The fourth gap of the optical superlattice 3 cos 2x − 1.5 cos 4x

An atom on the infinite line has H = −d²/dx² + V with V = 3 cos 2x − 1.5 cos 4x, of period π, in recoil units. Bound the gap between bands 4 and 5.

Bounds are rounded outwards (lower ones down, upper ones up). Percentages, and bounds on the gap for this V, come from the printed numbers.

V is even, so by Floquet theory gap n lies between the levels aₙ and bₙ that grow out of cos nx and sin nx. Here they are a₄ and b₄, of period π. Adding the amplitudes gives V ≥ v = −4.5.

a₄ is the third level among 1, cos 2x, cos 4x, …, where
V × 1 = 3 cos 2x − 1.5 cos 4x
V cos 2x = 1.5 − 0.75 cos 2x + 1.5 cos 4x − 0.75 cos 6x
V cos 4x = −0.75 + 1.5 cos 2x + 1.5 cos 6x − 0.75 cos 8x
V cos 6x = −0.75 cos 2x + 1.5 cos 4x + 1.5 cos 8x − 0.75 cos 10x
V cos 8x = −0.75 cos 4x + 1.5 cos 6x + 1.5 cos 10x − 0.75 cos 12x
Twice the mean of f(H − E)g, for f and g up to cos 8x, is the matrix

  [−2E, 3, −1.5, 0, 0]
  [3, 3.25 − E, 1.5, −0.75, 0]
  [−1.5, 1.5, 16 − E, 1.5, −0.75]
  [0, −0.75, 1.5, 36 − E, 1.5]
  [0, 0, −0.75, 1.5, 64 − E]

At E = 16.10076 its pivots in Gaussian elimination (exact in sign) are −32.2, −12.6, 0.116, 2.63 and −0.00437. As three are negative, min–max gives a₄ < 16.10076. On the omitted waves H − E ≥ q² + v − E, where q ≥ 10 is the wave number. So the Schur complement is at least the matrix minus Σ uuᵀ/(q² + v − E), with u each wave's column of couplings. For the lower bound take E = 16.10067:

omitted | u | denominator
cos 10x | (0, 0, 0, −0.75, 1.5) | 100 − 4.5 − 16.10067 = 79.39933
cos 12x | (0, 0, 0, 0, −0.75) | 144 − 4.5 − 16.10067 = 123.39933

The entries that change are
(4, 4): 19.89933 − 0.5625/79.39933 ≈ 19.892246
(4, 5): 1.5 + 1.125/79.39933 ≈ 1.514169
(5, 5): 47.89933 − 2.25/79.39933 − 0.5625/123.39933 ≈ 47.866434

The pivots become −32.2, −12.6, 0.116, 2.64 and 0.0178. As only two are negative, a₄ ≥ 16.10067.

b₄ is the second level among sin 2x, sin 4x, sin 6x, …, where
V sin 2x = 0.75 sin 2x + 1.5 sin 4x − 0.75 sin 6x
V sin 4x = 1.5 sin 2x + 1.5 sin 6x − 0.75 sin 8x
V sin 6x = −0.75 sin 2x + 1.5 sin 4x + 1.5 sin 8x − 0.75 sin 10x
V sin 8x = −0.75 sin 4x + 1.5 sin 6x + 1.5 sin 10x − 0.75 sin 12x
V sin 10x = −0.75 sin 6x + 1.5 sin 8x + 1.5 sin 12x − 0.75 sin 14x
Up to sin 10x the matrix is

  [4.75 − E, 1.5, −0.75, 0, 0]
  [1.5, 16 − E, 1.5, −0.75, 0]
  [−0.75, 1.5, 36 − E, 1.5, −0.75]
  [0, −0.75, 1.5, 64 − E, 1.5]
  [0, 0, −0.75, 1.5, 100 − E]

At E = 16.08485 its pivots are −11.3, 0.114, 2.70, 0.229 and −4.06. As two are negative, b₄ < 16.08485. For the lower bound take E = 16.08484:

omitted | u | denominator
sin 12x | (0, 0, 0, −0.75, 1.5) | 144 − 4.5 − 16.08484 = 123.41516
sin 14x | (0, 0, 0, 0, −0.75) | 196 − 4.5 − 16.08484 = 175.41516

The entries that change are
(4, 4): 47.91516 − 0.5625/123.41516 ≈ 47.910602
(4, 5): 1.5 + 1.125/123.41516 ≈ 1.509116
(5, 5): 83.91516 − 2.25/123.41516 − 0.5625/175.41516 ≈ 83.893722

The pivots become −11.3, 0.114, 2.70, 0.256 and 4.96. As only one is negative, b₄ ≥ 16.08484.

So 0.01582 ≤ a₄ − b₄ ≤ 0.01592. With other numbers of waves in each sector:

waves | b₄ | a₄ | uncertainty/gap | time
3 | [16.083, 16.100] | [16.07, 16.22] | 1055% | 2 ms
4 | [16.084840, 16.084922] | [16.099, 16.116] | 108% | 2 ms
5 | [16.0848447, 16.0848466] | [16.100675, 16.100759] | 0.54% | 2 ms
6 | [16.08484482, 16.08484483] | [16.1006796, 16.1006815] | 0.012% | 2 ms
7 | [16.08484482, 16.08484483] | [16.10067974, 16.10067976] | 0.00019% | 2 ms

The gap therefore lies in [0.01583491, 0.01583494]. Against a₄ ≈ 16.10067975, the upper bound from five waves, 16.10075863, is 0.00007888 too high and the lower one, 16.10067563, is 0.00000412 too low. Using the smallest denominator throughout would leave it 0.00000491 too low. Aronszajn's projection of V − v on the same waves leaves it 0.00000229 too low.

Perturbatively, a₄ − b₄ is about twice the amplitude for scattering from wave number −4 to 4. Keeping only forward steps:
−4 → −2 → 0 → 2 → 4: 1.5×1.5×1.5×1.5/(12×16×12) ≈ 0.002197
−4 → −2 → 0 → 4: 1.5×1.5×(−0.75)/(12×16) ≈ −0.008789
−4 → −2 → 2 → 4: 1.5×(−0.75)×1.5/(12×12) ≈ −0.01172
−4 → 0 → 2 → 4: (−0.75)×1.5×1.5/(16×12) ≈ −0.008789
−4 → 0 → 4: (−0.75)×(−0.75)/16 ≈ 0.03516
Twice their sum is about 0.0161, which is 1.02 times the true value.

Changing one amplitude:

amplitude of cos 4x | a₄ − b₄
1.5 | [0.130, 0.131]
0 | [0.00432, 0.00433]
−0.75 | [−0.00722, −0.00721]
−1.5 | [0.0158, 0.0159]
−3 | [0.163, 0.164]
−4.5 | [0.440, 0.441]

The change of sign proves that gap 4 closes for some amplitude between −0.75 and 0 and between −1.5 and −0.75.